Building a superpotential for a Cornell potential with a Gaussian contact term for bottomonium, one function at a time

In the continuum in three dimensions, H = −0.2∇² + V(r), in GeV and GeV⁻¹, for two quarks of mass 5, with V(r) = −0.5/r + 0.18r − 0.6e^(−r²). Bound the lowest level E with ℓ = 2 and with ℓ = 4 by factorizing H. Errors are relative to the kinetic energy.

Bounds are rounded outwards (lower ones down, upper ones up). Errors come from the printed numbers, unless stated otherwise.

For ℓ = 2 and any φ(r), let A = d/dr − 3/r + φ. On reduced radial functions H = 0.2A†A + L, where L = V + 0.2(φ′ + 6φ/r − φ²), so E ≥ inf L (Barta), as A†A ≥ 0. If the solution of Au = 0 has a finite norm and energy, it gives the upper bound ⟨L⟩. Maximizing inf L is a convex problem. Of 32 candidate terms, each step adds the one that does best and can be rounded and proved in interval arithmetic, with near ties going to the shorter formula. A few of the others, picked by rank, are compared with it, using unrounded and uncertified optima. The tables give each step's bounds, L at a few radii, and the time to round and prove the lower bound. Errors are measured from the middle of the node count's interval.

1. Alone, √(2 + r) leaves an error of 3.1%. Using a constant instead would make it 3.7 times as large, and using 1/(10 + r) instead would make it 5.7 times as large. With φ = 0.63√(2 + r), L = −0.5/r − 0.15876 + 0.10062r + 0.756√(2 + r)/r + 0.063/√(2 + r) − 0.6e^(−r²) ≥ 0.562, tightest at r ≈ 2.5. Here u = r³ exp(−0.42(2 + r)^(3/2)).
2. Adding r e^(−0.5r) removes 52% of the error. That gain would be 84% as large with r/(4 + r²), 27% with 1/(10 + r) and under 1% with 1/r. With φ = 0.76√(2 + r) − 0.325r e^(−0.5r), L = −0.5/r − 0.23104 + 0.06448r + 0.912√(2 + r)/r + 0.076/√(2 + r) + 0.0988r√(2 + r)e^(−0.5r) − 0.455e^(−0.5r) + 0.0325r e^(−0.5r) − 0.021125r²e^(−r) − 0.6e^(−r²) ≥ 0.568, tightest at r ≈ 1.2 and 3.1. Here u = r³ exp(−38(2 + r)^(3/2)/75 − 1.3e^(−0.5r) − 0.65r e^(−0.5r)).
3. Adding r/√(0.25 + r²) removes 46% of the error. That gain would be 83% as large with r e^(−2r), 79% with √r and 63% with 1/r. With φ = 0.6√(2 + r) − 0.69r e^(−0.5r) + 0.605r/√(0.25 + r²), φ′ = 0.3/√(2 + r) + 0.345(r − 2)e^(−0.5r) + 1.21/(1 + 4r²)^(3/2) and L ≥ 0.5706, tightest at r ≈ 1.4, 2.7 and 5.1.

A validated node count gives 0.5735953 < E < 0.5735954, with a kinetic energy near 0.377.
step | lower | error | upper | error | L(0.8) | L(1.6) | L(2.4) | L(3.3) | L(5) | time
1 | 0.562 | 3.1% | 0.57455 | 0.25% | 0.599 | 0.573 | 0.563 | 0.577 | 0.668 | 10 ms
2 | 0.568 | 1.5% | 0.573694 | 0.026% | 0.6272 | 0.5776 | 0.5720 | 0.5683 | 0.5824 | 20 ms
3 | 0.5706 | 0.79% | 0.57377 | 0.046% | 0.6764 | 0.5720 | 0.5712 | 0.5717 | 0.5706 | 50 ms

Refitting without one term multiplies the final unrounded error by ∞ (√(2 + r)), 3.1 (r e^(−0.5r)) and 1.9 (r/√(0.25 + r²)). At step 3 the dual optimum (uncertified), the lowest-energy distribution that these terms can't rule out, puts probabilities 0.256, 0.697 and 0.047 at r ≈ 1.37, 2.67 and 5.02. Its ⟨r⟩ ≈ 2.45 and ⟨V⟩ ≈ 0.188 compare with the true 2.47 and 0.196.

For ℓ = 4, L = V + 0.2(φ′ + 10φ/r − φ²).

1. Alone, √(1 + r) leaves an error of 4.3%. Using a constant instead would make it 2.7 times as large, and using 1/(10 + r) instead would make it 3.9 times as large. With φ = 0.66√(1 + r), L = −0.5/r − 0.08712 + 0.09288r + 1.32√(1 + r)/r + 0.066/√(1 + r) − 0.6e^(−r²) ≥ 0.925, tightest at r ≈ 3.7. Here u = r⁵ exp(−0.44(1 + r)^(3/2)).
2. Adding r/(4 + r²) removes 95% of the error. That gain would be 99.8% as large with r e^(−0.5r). With φ = 0.803√(1 + r) − 1.566r/(4 + r²), L = −0.5/r − 0.1289618 + 0.0510382r + 1.606√(1 + r)/r + 0.0803/√(1 + r) + 0.5029992r√(1 + r)/(4 + r²) − 3.4452/(4 + r²) + 0.1359288r²/(4 + r²)² − 0.6e^(−r²) ≥ 0.942, tightest at r ≈ 1.5 and 4.0. Here u = r⁵ (4 + r²)^(0.783) exp(−803(1 + r)^(3/2)/1500).
3. Adding r e^(−0.01r²) removes 77% of the error. That gain would be 95% as large with r e^(−0.2r). With φ = 0.86√(1 + r) − 1.77r/(4 + r²) − 0.02495r e^(−0.01r²), φ′ = 0.43/√(1 + r) + 1.77(2 + r)(r − 2)/(4 + r²)² + 0.000499(r² − 50)e^(−0.01r²) and L ≥ 0.94266, tightest at r ≈ 2.9 and 4.5.

A validated node count gives 0.942853401 < E < 0.942853402, with a kinetic energy near 0.411.
step | lower | error | upper | error | L(2) | L(2.8) | L(3.7) | L(4.7) | L(6) | time
1 | 0.925 | 4.3% | 0.9441 | 0.30% | 1.019 | 0.947 | 0.925 | 0.941 | 0.994 | 10 ms
2 | 0.942 | 0.21% | 0.9428598 | 0.0016% | 0.94497 | 0.94293 | 0.94206 | 0.94267 | 0.94901 | 30 ms
3 | 0.94266 | 0.047% | 0.94285396 | 0.00014% | 0.94372 | 0.94267 | 0.94279 | 0.94269 | 0.94430 | 70 ms

At step 3 the dual optimum (uncertified), the lowest-energy distribution that these terms can't rule out, puts probabilities 0.491 and 0.509 at r ≈ 2.85 and 4.61. Its ⟨r⟩ ≈ 3.75 and ⟨V⟩ ≈ 0.533 compare with the true 3.75 and 0.532.

These factorizations alone put the excitation energy between 0.3689 and 0.3723.